Exactly solvable pieces for the SU(6) Heisenberg model on the line graph of the prismatic pentagonal lattice, J = (1, 1, 1, 1, 1)

SU(6) spins, each with six colours, sit on the infinite line graph of the prismatic pentagonal lattice (a site on each of its bonds, with two sites joined if those bonds meet). Its 2D cell has five sites (A, B1, B2, C1, C2), and C1(−1,1) is C1 shifted by (−1,1) cells. Each cell's twelve bonds form five symmetry classes:
class 1, J₁ = 1: B1–C1(−1,1), B1–C2(0,1), B2–C1, B2–C2 (making chains)
class 2, J₂ = 1: C1–C2, C1–C2(1,0) (making chains)
class 3, J₃ = 1: A–B1, A–B1(−1,0), A–B2, A–B2(−1,0) (making one-dimensional strands)
class 4, J₄ = 1: B1–B2 (making dimers)
class 5, J₅ = 1: A–A(1,0) (making chains)
H = Σ J Pᵢⱼ counts each bond once, and Pᵢⱼ swaps two sites' colours. Bound the ground-state energy per site, e.

Decimal bounds are rounded outwards (lower ones down, upper ones up). Gaps and percentages come from the printed numbers.

Let pₖ be the mean of ⟨P⟩ over class k. The classes have 4/5, 2/5, 4/5, 1/5 and 1/5 bonds per site, so e = (4/5)p₁ + (2/5)p₂ + (4/5)p₃ + (1/5)p₄ + (1/5)p₅. An operator inequality on a small piece, averaged over its symmetry copies, constrains p₁, p₂, p₃, p₄ and p₅ in any state. Minimizing e under such constraints gives a lower bound. A piece's sites are numbered as listed. The sum C of all swaps within a set equals Σ (column − row) over the boxes of its Young diagram, which has at most six rows, and subsets' diagrams combine by the Littlewood–Richardson rule. Diagrams are given by row lengths, in the order of the C terms.

Single bonds allow −1 ≤ p₁, p₂, p₃, p₄, p₅ ≤ 1, so e ≥ −12/5, with the optimum p = (−1, −1, −1, −1, −1).

Stars.
(a) On the six-arm star {A, B1, B2, A(1,0), A(−1,0), B1(−1,0), B2(−1,0)}, P₁₂+P₁₃+P₁₄+P₁₅+P₁₆+P₁₇ = C(1…7) − C(2…7) has minimum −5, at [2,1⁵] [2,1⁴] (C = −14, −9), and next −4, for example at [2,2,1³] [2,2,1,1] (C = −9, −5). Its bonds 1–2, 1–3, 1–6, 1–7 (class 3) and 1–4, 1–5 (class 5) give 4p₃ + 2p₅ ≥ −5, which the last optimum's −6 violates.
By p₁ ≥ −1, p₂ ≥ −1, p₃ ≥ −1, p₄ ≥ −1 and (a), e = (4/5)p₁ + (2/5)p₂ + (2/5)p₃ + (1/5)p₄ + (1/10)(4p₃ + 2p₅) ≥ −4/5 − 2/5 − 2/5 − 1/5 − 1/2 = −23/10, now at p = (−1, −1, −1, −1, −1/2).

Simplices gain nothing, as p = (−1, −1, −1, −1, −1/2) still satisfies all 4 inequalities kept for these pieces, which aren't listed here.

Complete multipartite pieces gain nothing, as p = (−1, −1, −1, −1, −1/2) still satisfies both inequalities kept for these pieces: 2p₃ + p₄ + p₅ ≥ −4, from equal weights on the square {A, B1, B2, A(1,0)} (opposite corners first); and 4p₃ ≥ −4, from equal weights on the square {A, A(1,0), B1, B2} (opposite corners first).

Pieces with weighted inner bonds.
(b) On the triangle {B1, A, A(1,0)}, 2(P₁₂+P₁₃) − P₂₃ = 2C(1…3) − 3C(2,3) has minimum −3, at [1³] [1,1] (C = −3, −1) and [2,1] [2] (C = 0, 1), and next 3, for example at [2,1] [1,1] (C = 0, −1). Its bonds 1–2, 1–3 (class 3) and 2–3 (class 5), counted with their weights, give 4p₃ − p₅ ≥ −3, which the last optimum's −7/2 violates.
By p₁ ≥ −1, p₂ ≥ −1, p₄ ≥ −1, (a) and (b), e = (4/5)p₁ + (2/5)p₂ + (1/5)p₄ + (2/15)(4p₃ + 2p₅) + (1/15)(4p₃ − p₅) ≥ −4/5 − 2/5 − 1/5 − 2/3 − 1/5 = −34/15, now at p = (−1, −1, −11/12, −1, −2/3).

Trial states give upper bounds.
A group of n sites, antisymmetrized in n colours, has P = −1 inside. Between groups of n and m sites with s colours in common, ⟨P⟩ = s/(nm).
Colour {A, A(−1,0), B1(−1,0), B2(−1,0), C1(−1,0)} with 1,2,3,4,5 and {B1, C2(0,1), B2(−1,1), C1(−1,1), C2(−1,1)} with 1,2,3,4,6, and repeat by (2,0) and (1,−1). Then p₁ = (5 × (−1) + 2 × 4/25 + 1/5)/8 = −14/25, p₂ = (2 × (−1) + 2 × 4/25)/4 = −21/50, p₃ = (4 × (−1) + 4 × 4/25)/8 = −21/50, p₄ = (−1 + 1/5)/2 = −2/5 and p₅ = (−1 + 1/5)/2 = −2/5, so e ≤ −139/125 = −1.112.
Colour {A, B1, B2, A(1,0), C2(0,1), C1(−1,1)} with 1,2,3,4,5,6 and {C2, B1(0,−1), B2(−1,0), C1(−1,0)} with 1,2,3,4, and repeat by (2,0) and (1,−1). Then p₁ = (5 × (−1) + 3 × 1/6)/8 = −9/16, p₂ = (2 × (−1) + 2 × 1/6)/4 = −5/12, p₃ = (4 × (−1) + 4 × 1/6)/8 = −5/12, p₄ = (−1 + 1/4)/2 = −3/8 and p₅ = (−1 + 1/6)/2 = −5/12, so e ≤ −133/120 < −1.1083.
Random colours have e = 2/5, and the first state gains 189/125 on that.

Each row keeps the pieces above it, except in the last column. Gaps run from the exact fractions above to the −139/125 of the first state, relative to that gain.
pieces added | inequalities kept for these pieces (the strongest for each left side) | e ≥ | gap | e ≥ from these and single bonds
single bonds | 10 | −2.4000 | 85% | −2.4000
stars | 22 | −2.3000 | 79% | −2.3000
simplices | 4 | −2.3000 | 79% | −2.4000
complete multipartite pieces | 2 | −2.3000 | 79% | −2.4000
pieces with weighted inner bonds | 106 | −2.2667 | 76% | −2.4000
Of the inequalities kept in all rows together, 130 aren't printed above, as no bound in the table needs them.

So −2.2667 ≤ e ≤ −1.1120. The first state leaves slack 11/25 in p₁ ≥ −1, 29/50 in p₂ ≥ −1, 3/5 in p₄ ≥ −1, 63/25 in (a) and 43/25 in (b). Multiplied by 4/5, 2/5, 1/5, 2/15 and 1/15, that is 30.5%, 20.1%, 10.4%, 29.1% and 9.9% of the gap of 433/375. With e ≤ −139/125, single bonds and the lettered inequalities force p₁ ≤ 0.444; −0.917 ≤ p₃ ≤ 0.610.

With unweighted pieces alone, the bound depends on the number of colours as follows:
colours | inequalities that decide | e ≥
2 | 2p₁ + p₂ ≥ 0 (triangle); 2p₃ + p₅ ≥ 0 (triangle); 2p₃ + p₄ ≥ 0 (triangle) | 0
3 | 2p₁ + 2p₂ ≥ −2 (four-arm star); 2p₁ + 2p₃ + p₄ ≥ −2 (five-arm star); 4p₃ + 2p₅ ≥ −2 (six-arm star) | −1
4 | 2p₁ + 2p₂ ≥ −3 (four-arm star); 2p₁ + 2p₃ + p₄ ≥ −3 (five-arm star); 4p₃ + 2p₅ ≥ −3 (six-arm star) | −3/2
5 | p₁ ≥ −1 (bond); p₂ ≥ −1 (bond); 2p₁ + 2p₃ + p₄ ≥ −4 (five-arm star); 4p₃ + 2p₅ ≥ −4 (six-arm star) | −2
6 | p₁ ≥ −1 (bond); p₂ ≥ −1 (bond); p₃ ≥ −1 (bond); p₄ ≥ −1 (bond); 4p₃ + 2p₅ ≥ −5 (six-arm star) | −23/10
8 | p₁ ≥ −1 (bond); p₂ ≥ −1 (bond); p₃ ≥ −1 (bond); p₄ ≥ −1 (bond); p₅ ≥ −1 (bond) | −12/5